Energy bounds for the spin-3/2 Heisenberg chain with nickel-mean bonds

An infinite chain has spins Sₙ of length 3/2 (ħ = 1). A bond of type A adds Sₙ·Sₙ₊₁ to H, and one of type B adds 0.25 Sₙ·Sₙ₊₁. The letters are those of the infinite word that A → ABBB, B → A generates. Bound the ground-state energy per site, e.

Bounds are rounded outwards (lower ones down, upper ones up). Gaps come from the printed bounds.

The word begins ABBBAAAABBBABBBABBBABBBA. The letter counts transform by [[1, 1], [3, 0]], with leading eigenvalue (1 + √13)/2, so A and B have frequencies (−1 + √13)/6 and (7 − √13)/6. Counting longer words in the substituted ones gives theirs likewise. Share each term equally among the windows of three spins that hold it. H is the sum of the windows' operators, so e is at least the mean of their lowest levels.

bonds | frequency | operator | lowest level
AA | (−5 + 2√13)/9 | 0.5 S₁·S₂ + 0.5 S₂·S₃ | −3
AB | (7 − √13)/18 | 0.5 S₁·S₂ + 0.125 S₂·S₃ | −2.00921
BA | (7 − √13)/18 | 0.125 S₁·S₂ + 0.5 S₂·S₃ | −2.00921
BB | (7 − √13)/9 | 0.125 S₁·S₂ + 0.125 S₂·S₃ | −0.75

So e ≥ −1.7778.

On four spins equal shares give −1.7956. Shares may depend on the word, if they still add up along the chain. These optimized and rounded ones do better:

bonds | frequency | operator | lowest level
AAA | (−10 + 4√13)/27 | 0.28 S₁·S₂ + 0.44 S₂·S₃ + 0.28 S₃·S₄ | −3.0076
AAB | (−5 + 2√13)/27 | 0.28 S₁·S₂ + 0.72 S₂·S₃ + 0.19 S₃·S₄ | −3.5979
ABB | (7 − √13)/18 | 0.02 S₂·S₃ + 0.05 S₃·S₄ | −0.2172
BAA | (−5 + 2√13)/27 | 0.2 S₁·S₂ + 0.72 S₂·S₃ + 0.28 S₃·S₄ | −3.6255
BAB | (31 − 7√13)/54 | 0.2 S₁·S₂ + S₂·S₃ + 0.19 S₃·S₄ | −4.3197
BBA | (7 − √13)/18 | 0.04 S₁·S₂ | −0.15
BBB | (7 − √13)/18 | 0.04 S₁·S₂ + 0.16 S₂·S₃ + 0.05 S₃·S₄ | −0.7605

So e ≥ −1.7577.

From above, cut the chain into blocks in symmetrized ground states, so that cut bonds average to zero. For example, open blocks have ground energies −3.750 for A, −0.938 for B, −9.181 for AAA, −6.765 for AAB, −4.912 for ABB, −4.591 for BAB and −2.295 for BBB. Optimized cuts give e ≤ −1.219 for blocks of up to 2 spins, −1.428 for 4, −1.587 for 6 and −1.608 for 8. With up to six, the main blocks are BBABB (43% of the spins), BAAAA (18%) and AAAAB (18%). After 8 substitutions A and B become blocks of 1159 and 508 spins that tile the chain with the frequencies of A and B. On them, matrix-product states of bond dimension 16 have energies of at most −1942.69 and −840.85, so the mean energy over the mean length gives e ≤ −1.668.

In the optimized lower bounds below, each window may pass to the next any operator on their common spins, which can beat the shares printed above. A gap is the distance to −1.668, as a fraction of |e| ≈ 1.668.

spins | words | equal shares | gap | optimized | gap | time
3 | 4 | −1.7778 | 6.6% | −1.7778 | 6.6% | 0.2 s
4 | 7 | −1.7956 | 7.6% | −1.754 | 5.2% | 0.8 s
5 | 9 | −1.735 | 4.0% | −1.702 | 2.0% | 5 s

Hence −1.702 ≤ e ≤ −1.668. The lower bound comes from the optimized windows of five spins in this table, by a separate certificate that is not printed.